Grand potential of free fermions on a two-dimensional net with coordination 3 and 4 at T = 1/2

The infinite net has sites A, B and C in each cell (r₁,r₂). The bonds are A–B, A–B(1,0), A–C, A–C(0,−1), B–C and their translates, where a bare letter means cell 0. Spinless fermions hop with the one-particle matrix h, whose elements are −1 on every bond, with site energies −1 measured from the chemical potential. With Boltzmann's constant 1, bound W = −1/2 − T ln 2 − Ω, where Ω is the grand potential per site.

Bounds are rounded outwards (lower ones down, upper ones up), and the gaps between them come from the printed numbers.

Over h's eigenvalues ε, Ω = ⟨ε⟩/2 − T⟨ln 2cosh(ε/2T)⟩. So W is the mean of g(x) = (1/2) ln cosh(√x) over the spectrum of x = h². As a sum of T ln(1 + x/ν²) over Matsubara frequencies ν, g has derivatives of alternating sign. The absolute entries of h map the site weights (5, 4, 4) to (21, 18, 18), at most 9/2 times as much, so x ≤ 81/4.

Summing the squares in a row of hᵏ gives the diagonal of h²ᵏ.
At A, h²: 5×1² = 5; h⁴: 5² + 2×3² + 2×2² + 6×1² = 57; h⁶: 15² + 2×12² + 2×9² + 6×4² + 12×1² = 783; h⁸: 57² + 2×43² + 2×32² + 4×19² + 2×18² + 10×6² + 2×5² + 4×2² + 8×1² = 11521.
At B and C, h²: 4×1² = 4; h⁴: 4² + 2×3² + 2² + 6×1² = 44; h⁶: 2×12² + 11² + 9² + 5×4² + 3² + 11×1² = 590; h⁸: 44² + 43² + 39² + 32² + 5×18² + 14² + 2×7² + 6×6² + 3×5² + 2² + 13×1² = 8552.

For k = 0, 1, …, the moments mₖ = ⟨xᵏ⟩ begin 1, 13/3, 145/3, 1963/3, 28625/3, 437963/3, 6944371/3, 37720867. The means of (81/4 − x)xᵏ begin 191/12, 473/12, 3893/12, 44503/12, 566773/12, 7697519/12.

A Gauss, Radau or Lobatto rule replaces the spectrum by a few weighted nodes with the same moments up to order K, fixing none, one or both ends of x's range as nodes. The others are the roots of a polynomial that is orthogonal under the weight which vanishes at those ends. The rule integrates a Hermite interpolant of g, whose remainder has one sign, so rules with a node at 0 give lower bounds and the others upper bounds.
K = 1: Lobatto gives (191/243) g(0) + (52/243) g(81/4), so W ≥ 0.407.
   Gauss gives g(13/3), so W ≤ 0.702.
K = 2: Radau gives (266/435) g(0) + (169/435) g(145/13), so W ≥ 0.514.
   Radau gives 0.89552 g(473/191) + 0.10448 g(81/4) ≈ 0.413 + 0.199, so W ≤ 0.612.
K = 3: Lobatto gives 0.5495 g(0) + 0.3984 g(3893/473) + 0.05205 g(81/4) ≈ 0 + 0.434 + 0.099, so W ≥ 0.533.
   Gauss, from the roots of 19x² − 286x + 321, gives 0.7532 g(1.222) + 0.2468 g(13.83) ≈ 0.1944 + 0.3734, so W ≤ 0.568.
K = 4: Radau, from the roots of 2247x² − 43745x + 148628, gives 0.4553 g(0) + 0.36291 g(4.3855) + 0.18178 g(15.083) ≈ 0 + 0.25695 + 0.29003, so W ≥ 0.546.
   Radau, from the roots of 259917x² − 3329342x + 2947235, gives 0.7099 g(0.9567) + 0.2644 g(11.85) + 0.02571 g(81/4) ≈ 0.148 + 0.364 + 0.049, so W ≤ 0.561.
K = 5: Lobatto, from the roots of 589447x² − 9483345x + 22593028, gives 0.3869 g(0) + 0.3766 g(2.908) + 0.2192 g(13.18) + 0.01725 g(81/4) ≈ 0 + 0.1967 + 0.3220 + 0.0328, so W ≥ 0.5515.
   Gauss, from the roots of 101507x³ − 2676345x² + 17253868x − 11829500, gives 0.6691 g(0.7764) + 0.22230 g(9.1073) + 0.1086 g(16.48) ≈ 0.1159 + 0.2587 + 0.1828, so W ≤ 0.5574.

Gaps are relative to the last row's midpoint, W ≈ 0.555, and some odd K are skipped.
K | W ≥ | W ≤ | gap/W
6 | 0.5542 | 0.5565 | 0.41%
7 | 0.55481 | 0.55579 | 0.18%
8 | 0.55511 | 0.55556 | 0.081%
10 | 0.555228 | 0.555315 | 0.016%
12 | 0.555254 | 0.555272 | 0.0032%
14 | 0.5552619 | 0.5552655 | 0.00065%
16 | 0.55526329 | 0.55526408 | 0.00014%
17 | 0.55526342 | 0.55526377 | 6.3×10⁻⁵%
These rules and 20 exact moments took 0.2 s. The high-temperature series begins 13/12 − 145/72 + 1963/270 − 97325/3024 ≈ −25.84, with growing terms. Over a range of T, K = 8 gives:
T | W ≥ | W ≤
2 | 0.244959 | 0.244960
1 | 0.401802 | 0.401806
1/2 | 0.55511 | 0.55556
1/4 | 0.6686 | 0.6751
1/8 | 0.734 | 0.755

Now reverse the hopping's sign on the bonds A–C and A–C(0,−1) and their translates.
At A, h²: 5×1² = 5; h⁴: 5² + 2×2² + 8×1² = 41; h⁶: 11² + 2×9² + 2×6² + 6×2² + 12×1² = 391.
At B and C, h²: 4×1² = 4; h⁴: 4² + 2² + 8×1² = 28; h⁶: 9² + 8² + 6² + 5² + 3² + 5×2² + 11×1² = 246.
The moments become 1, 13/3, 97/3, 883/3, 8689/3, 88643/3, …, first differing at m₂. With the same K for both models, it takes K = 3 to prove that this lowers Ω, by W ≥ 0.605 against the old bound, W ≤ 0.568.